The saturation field of a Heisenberg magnet on an infinite decorated chain of three sites per cell

Site i has spin sᵢ and spin vector Sᵢ (ħ = 1). H is the sum of h over all shifts of the site numbers by multiples of 3. When −BΣᵢ Sᵢᶻ is added, the fully polarized state is a ground state exactly when B ≥ B*. Enclose B* for
  (a) h = S₁·S₃ + S₂·S₃ + S₂·S₆ + S₃·S₆, with all spins 1
  (b) h = S₁·S₃ + S₂·S₃ + S₂·S₆ + S₃·S₆, with spin 1/2 on site 1; 3/2 on sites 2 and 3
  (c) h = S₁·S₃ + S₂·S₃ + 2S₂·S₆ + S₃·S₆, with all spins 1/2
  (d) h = S₁·S₃ + 2S₂·S₃ + S₂·S₆ + 3S₃·S₆, with all spins 1/2

Bounds are rounded outwards (lower ones down, upper ones up). Percentages come from the rounded numbers as printed.

(a) Put nᵢ = sᵢ − Sᵢᶻ ≥ 0 and let J be the couplings. Counted from the polarized state, the energy is Σ Jnᵢnⱼ + Σ (B − Σⱼ Jsⱼ)nᵢ plus the transverse exchange. With |A|² = A†A, that exchange is the cross part of W/2, where
  W = (1/4)|4S₁⁺ + S₃⁺|² + |S₂⁺ + S₃⁺ + S₆⁺|² + translates.
The rest of W is Σ κᵢSᵢ⁻Sᵢ⁺, and Sᵢ⁻Sᵢ⁺ = nᵢ(2sᵢ + 1 − nᵢ) ≤ 2sᵢnᵢ. Both W and Σ Jnᵢnⱼ are nonnegative and can be dropped. So no number of flips lowers the energy once B ≥ Σⱼ Jsⱼ + κᵢsᵢ at every site:
site | Σⱼ Jsⱼ | κᵢ | field
1 | 1 | 4 | 5
2 | 2 | 1 | 3
3 | 5 | 1/4 + 1 + 1 = 9/4 | 29/4
So B* ≤ 29/4.

One magnon, made by Σ uᵢSᵢ⁻, lowers the energy if B < Σ Jsᵢsⱼ(uᵢ − uⱼ)²/Σ sᵢuᵢ². With u = (−1, 0, 5), changing sign from cell to cell,
  B* ≥ [6² + 2·5² + 10²]/[1² + 5²] = 93/13 ≥ 7.1538.

Hence 7.1538 ≤ B* ≤ 7.25, a gap of 1.3% of the lower bound.

(b) Now
  W = (1/4)|4S₁⁺ + S₃⁺|² + |S₂⁺ + S₃⁺ + S₆⁺|² + translates.
It is enough that B reach these fields:
site | Σⱼ Jsⱼ | κᵢ | field
1 | 3/2 | 4 | 7/2
2 | 3 | 1 | 9/2
3 | 13/2 | 1/4 + 1 + 1 = 9/4 | 79/8
So B* ≤ 79/8.

With u = (−1, 0, 5), changing sign from cell to cell,
  B* ≥ [(3/4)·6² + (9/2)·5² + (9/4)·10²]/[(1/2)·1² + (3/2)·5²] = 729/76 ≥ 9.5921.

Hence 9.5921 ≤ B* ≤ 9.875, a gap of 2.9% of the lower bound.

(c) Now
  W = (1/4)|4S₁⁺ + S₃⁺|² + (1/4)|4S₂⁺ + S₆⁺|² + |S₂⁺ + S₃⁺ + S₆⁺|² + translates.
It is enough that B reach these fields:
site | Σⱼ Jsⱼ | κᵢ | field
1 | 1/2 | 4 | 5/2
2 | 3/2 | 4 + 1 = 5 | 4
3 | 3 | 1/4 + 1/4 + 1 + 1 = 5/2 | 17/4
So B* ≤ 17/4.

With u = (−1, 1, 5), changing sign from cell to cell,
  B* ≥ [(3/4)·6² + (1/4)·4² + (1/4)·10²]/[1² + (1/2)·5²] = 112/27 ≥ 4.1481.

Hence 4.1481 ≤ B* ≤ 4.25, a gap of 2.5% of the lower bound.

(d) Now
  W = (1/4)|4S₁⁺ + S₃⁺|² + (1/4)|4S₂⁺ + S₃⁺|² + 2|S₃⁺ + S₆⁺|² + |S₂⁺ + S₃⁺ + S₆⁺|² + translates.
It is enough that B reach these fields:
site | Σⱼ Jsⱼ | κᵢ | field
1 | 1/2 | 4 | 5/2
2 | 3/2 | 4 + 1 = 5 | 4
3 | 5 | 1/4 + 1/4 + 2 + 2 + 1 + 1 = 13/2 | 33/4
So B* ≤ 33/4.

With u = (0, −1, 8), changing sign from cell to cell,
  B* ≥ [(1/4)·8² + (1/2)·9² + (1/4)·7² + (3/4)·16²]/[(1/2)·1² + (1/2)·8²] = 1043/130 ≥ 8.0230.

Hence 8.0230 ≤ B* ≤ 8.25, a gap of 2.8% of the lower bound.